Ground state of 20 particles with the inverse-cube repulsion 1/r³ on an open cylinder

20 identical classical particles lie on the cylinder ρ = 1, 0 ≤ z ≤ 1 (ρ is the distance from the z axis). Each of the 190 pairs adds v = 1/r³, with r the straight-line distance. Enclose the lowest energy E₀ over all configurations.

Bounds are rounded outwards (lower ones down, upper ones up). Gaps come from the printed bounds, and shares of the gap are rounded so that they add up.

The tangent in r² at r = 1.62 gives v ≥ 0.58802 − 0.13444r² (rounded outwards). All points lie in a ball of squared radius 1.25, so Σ_pairs r² ≤ 500, and E₀ ≥ 44.5. A regular 20-gon at ρ = 1 has the distances 0.313, 0.618, 0.908, 1.176, 1.414, 1.618, 1.782, 1.902, 1.975, 2. Unrounded, they give v = 32.65, 4.236, 1.336, 0.6155, 0.3536, 0.2361, 0.1767, 0.1453, 0.1297, 0.1250, so E₀ ≤ 799.

The best of 600 numerical descents (point group C2v), with its particles grouped by place on the meridian, and with distances and energies from the unrounded positions:
particles | ρ | z | azimuths φ (°) | nearest r | Σv within
9 | 1 | 0 | 0 38 86 124 161 199 237 285 322 | 0.64 to 0.65 | 36.87212
2 | 1 | 0.5 | 62 261 | 0.65 | 0.13011
9 | 1 | 1 | 0 38 86 124 161 199 237 285 322 | 0.64 to 0.65 | 36.87212
Pairs between rows add 18.98577 (1 with 2), 27.28914 (1 with 3), 18.98577 (2 with 3). The total, verified and rounded up, gives E₀ ≤ 139.1351.

Let K(x, x′) = Σ_m K_m(s, s′) cos m(φ − φ′), s being the place on the meridian. If each K_m is a positive semidefinite form in a few functions of s, then Σ_ij K, with i = j included, is a sum of squares. Subtracting it and sharing the one-body terms among the pairs gives E₀ ≥ 190 min [v − 2K(x, x′) + W(x) + W(x′)] with W = −K(x, x)/19. With functions adapted to the trial configuration above, a semidefinite program picks K at sampled positions, and the minimum is then bounded rigorously on small cells that cover all positions. Its dual, the relaxed optimum, is a pair distribution that no configuration need have. The table gives its (uncertified) particle count and mean z in zones cut midway between the rows above. Gaps are relative to 20a|v′(a)| = 223, with a = 0.646 the median nearest distance.
functions for m = 0, 1, … | relaxed optimum | lower bound | gap | seconds
3 2 2 1 | 9.99 at ≈0, 0.04 at 0.5, 9.97 at 1 | 82.4 | 25% | 7.2
4 3 2 2 2 1 | 9.71 at 0.02, 0.63 at 0.5, 9.66 at 0.98 | 109.7 | 13% | 7.3
5 4 4 3 3 3 2 2 | 9.33 at 0.03, 1.35 at 0.5, 9.32 at 0.97 | 134.38 | 2.1% | 10
6 5 5 5 5 5 4 4 4 3 2 2 | 9.03 at ≈0, 1.93 at 0.5, 9.04 at 1 | 138.250 | 0.40% | 13
8 7 7 7 7 7 6 6 6 5 5 5 4 4 3 2 1 | 9.01 at ≈0, 1.98 at 0.5, 9.01 at 1 | 138.4551 | 0.30% | 25

A harmonic costs nothing on a thin ring where its own sum vanishes. On the trial's first row of 9, the unrounded angles give Σ_ij cos m(φ − φ′) = 0.01, 0.32, 0.08, 0.3, 0.37, 0.38, 2.24, 0.58, 64.54, 0.69, 12.9, 0.75, 2.61, 1.46 for m = 1 to 14. Of the best kernel's gap of 0.6800 (with shares from unrounded values), 22% is the trial's Σ_ij K, led by m = 2 (11%) and m = 11 (3%). Passing from sampled positions to whole cells loses 14%, and the rest is pairs above the minimum.

The number n of particles with 0.25 < z < 0.75 is 2 in the trial and 1.98 in the best kernel's relaxed optimum. Once n is fixed, pairs with two, one or no particles there can have separate minima. For n = 2 a new kernel gives 1 × 0.5572592 + 36 × 0.7441351 + 153 × 0.7265661 ≥ 138.5107. One more kernel is made for n = 0 to 1 together and one for n = 3 to 20 together (54 s in all), and each n takes the best bound from any kernel, the earlier ones included:
n | E, at least
0 | 139.1362
1 | 138.7503
2 | 138.5107
3 | 138.8808
4 | 139.5576
5 to 20 | 140.2317
Bounds above 139.1351 rule out all but n = 1 to 3 for a ground state. In all, 138.5107 ≤ E₀ ≤ 139.1351, a gap of 0.28% against the tangent's 42%.